Which solvable potential comes closest to a Coulomb-plus-logarithmic potential for bottom–charm mesons?

In the continuum in three dimensions, H = −0.4∇² + V(r), in GeV and GeV⁻¹, for a reduced mass of 1.25, with V(r) = −0.3/r + 0.6 ln r. With n radial nodes, bound the levels (n = 0, ℓ = 3), (n = 1, ℓ = 2), (n = 2, ℓ = 1) and (n = 3, ℓ = 0) by pointwise comparison with solvable potentials. Errors, in brackets, are relative to the kinetic energy.

Bounds are rounded outwards (lower ones down, upper ones up). Errors and the gap come from the printed numbers.

Let U be V plus the centrifugal term. If U − W ≥ c everywhere, min–max puts each level above c plus W's level, and U − W ≤ c puts it below. Each c is proved in interval arithmetic, for rounded parameters. Only some of the forms tried are listed. On each side the last is the best, leaving aside any that barely improves on a simpler one. Errors are measured from the middle of the node count's interval.

For n = 0, ℓ = 3, U = −0.3/r + 0.6 ln r + 4.8/r², and a validated node count gives 1.18255 < E < 1.18256, with a kinetic energy near 0.334.
- The Coulomb form, W = 0.4[s(s − 1)/r² − b/r], has the level 0.4[−b²/(2n + 2s)²]. With s = 4 and b = 7.36: W = 4.8/r² − 2.944/r and U − W ≥ 1.4898, tightest at r ≈ 4.4. Adding 0.4[−(7.36/8)²] ≈ −0.3386 gives E ≥ 1.151 (9.4%).
- The Pöschl–Teller form, W = 0.4[α²s(s − 1)/sinh²(αr) − α²b(b + 1) sech²(αr)], has the level 0.4[−α²(b − s − 2n)²] if b > s + 2n. With α = 0.17, s = 3.3 and b = 8.08: W = 0.0877404/sinh²(0.17r) − 0.848115584 sech²(0.17r) and U − W ≥ 1.44345, tightest at r ≈ 3.2 and 6.0. Adding 0.4[−(0.17·4.78)²] ≈ −0.26413 gives E ≥ 1.1793 (0.97%).
- From below, the search found no gain from moving s away from 4 in the Coulomb form.
- The oscillator form, W = 0.4[s(s − 1)/r² + b²r²], has the level 0.4[b(4n + 2s + 1)]. With s = 4 and b = 0.184: W = 4.8/r² + 0.0135424r² and U − W ≤ 0.5673, tightest at r ≈ 4.9. Adding 0.4[0.184·9] ≈ 0.6624 gives E ≤ 1.230 (14%).
- The trigonometric Rosen–Morse form, W = 0.4[s(s − 1)α²/sin²(αr) − bα cot(αr)], has the level 0.4[−b²/(2n + 2s)² + α²(n + s)²] inside a wall at π/α. With α = 0.15, s = 4.8 and b = 8.69: W = 0.16416/sin²(0.15r) − 0.5214 cot(0.15r) and U − W ≤ 1.30462, tightest at r ≈ 3.3 and 6.1. Adding 0.4[0.72² − (8.69/9.6)²] ≈ −0.12040 gives E ≤ 1.1843 (0.52%).
- From above, the search found no gain from moving s away from 4 in the oscillator form.
The gap is 1.5%. This is how far the two best curves lie from U:
r | 2.4 | 3.4 | 4.7 | 6.2 | 7.9
probability inside r | 2% | 15% | 50% | 85% | 98%
Pöschl–Teller, below | 0.01262 | 0.00028 | 0.00175 | 0.00019 | 0.01070
trigonometric Rosen–Morse, above | 0.00862 | 0.00006 | 0.00074 | 0.00002 | 0.00504

For n = 1, ℓ = 2, U = −0.3/r + 0.6 ln r + 2.4/r², and a validated node count gives 1.24507 < E < 1.24508, with a kinetic energy near 0.334.
- Coulomb, with s = 3 and b = 7.31: W = 2.4/r² − 2.924/r and U − W ≥ 1.4853, tightest at r ≈ 4.4. Adding 0.4[−(7.31/8)²] ≈ −0.3340 gives E ≥ 1.151 (28%).
- Pöschl–Teller, with α = 0.18, s = 2.35 and b = 8.24: W = 0.0411156/sinh²(0.18r) − 0.986743296 sech²(0.18r) and U − W ≥ 1.4299, tightest at r ≈ 2.1 and 6.9. Adding 0.4[−(0.18·3.89)²] ≈ −0.1961 gives E ≥ 1.233 (3.6%).
- Oscillator, with s = 3 and b = 0.147: W = 2.4/r² + 0.0086436r² and U − W ≤ 0.7142, tightest at r ≈ 6.1. Adding 0.4[0.147·11] ≈ 0.6468 gives E ≤ 1.361 (35%).
- Trigonometric Rosen–Morse, with α = 0.17, s = 3.69 and b = 7.31: W = 0.114745716/sin²(0.17r) − 0.49708 cot(0.17r) and U − W ≤ 1.23991, tightest at r ≈ 2.1 and 6.6. Adding 0.4[0.7973² − (7.31/9.38)²] ≈ 0.01134 gives E ≤ 1.2513 (1.9%).

For n = 2, ℓ = 1, U = −0.3/r + 0.6 ln r + 0.8/r², and a validated node count gives 1.3068 < E < 1.3069, with a kinetic energy near 0.334.
- Coulomb, with s = 2 and b = 7.28: W = 0.8/r² − 2.912/r and U − W ≥ 1.4825, tightest at r ≈ 4.4. Adding 0.4[−(7.28/8)²] ≈ −0.3312 gives E ≥ 1.151 (47%).
- Pöschl–Teller, with α = 0.2, s = 1.44 and b = 8.28: W = 0.0101376/sinh²(0.2r) − 1.2294144 sech²(0.2r) and U − W ≥ 1.4026, tightest at r ≈ 1.3 and 7.4. Adding 0.4[−(0.2·2.84)²] ≈ −0.1290 gives E ≥ 1.273 (10%).
- Oscillator, with s = 2 and b = 0.124: W = 0.8/r² + 0.0061504r² and U − W ≤ 0.824, tightest at r ≈ 7.2. Adding 0.4[0.124·13] ≈ 0.6448 gives E ≤ 1.469 (49%).
- Trigonometric Rosen–Morse, with α = 0.17, s = 2.77 and b = 6.72: W = 0.056677524/sin²(0.17r) − 0.45696 cot(0.17r) and U − W ≤ 1.2612, tightest at r ≈ 1.5 and 8.0. Adding 0.4[0.8109² − (6.72/9.54)²] ≈ 0.0646 gives E ≤ 1.326 (5.7%).

For n = 3, ℓ = 0, U = −0.3/r + 0.6 ln r, and a validated node count gives 1.3663 < E < 1.3664, with a kinetic energy near 0.336.
- Coulomb, with s = 1 and b = 7.32: W = −2.928/r and U − W ≥ 1.4862, tightest at r ≈ 4.4. Adding 0.4[−(7.32/8)²] ≈ −0.3349 gives E ≥ 1.151 (64%).
- Pöschl–Teller, with α = 0.27, s = 0.66 and b = 7.97: W = −0.006543504/sinh²(0.27r) − 2.084674644 sech²(0.27r) and U − W ≥ 1.3071, tightest at r ≈ 0.36 and 7.1. Adding 0.4[−(0.27·1.31)²] ≈ −0.0500 gives E ≥ 1.257 (33%).
- Oscillator, with s = 1 and b = 0.107: W = 0.0045796r² and U − W ≤ 0.9182, tightest at r ≈ 8.3. Adding 0.4[0.107·15] ≈ 0.6420 gives E ≤ 1.561 (58%).
- Trigonometric Rosen–Morse, with α = 0.18, s = 1.86 and b = 5.53: W = 0.020730816/sin²(0.18r) − 0.39816 cot(0.18r) and U − W ≤ 1.2448, tightest at r ≈ 0.93 and 8.8. Adding 0.4[0.8748² − (5.53/9.72)²] ≈ 0.1766 gives E ≤ 1.422 (17%).

By these comparisons, the step from (n = 0, ℓ = 3) up to (n = 1, ℓ = 2) is between 0.048 and 0.072, which proves their order.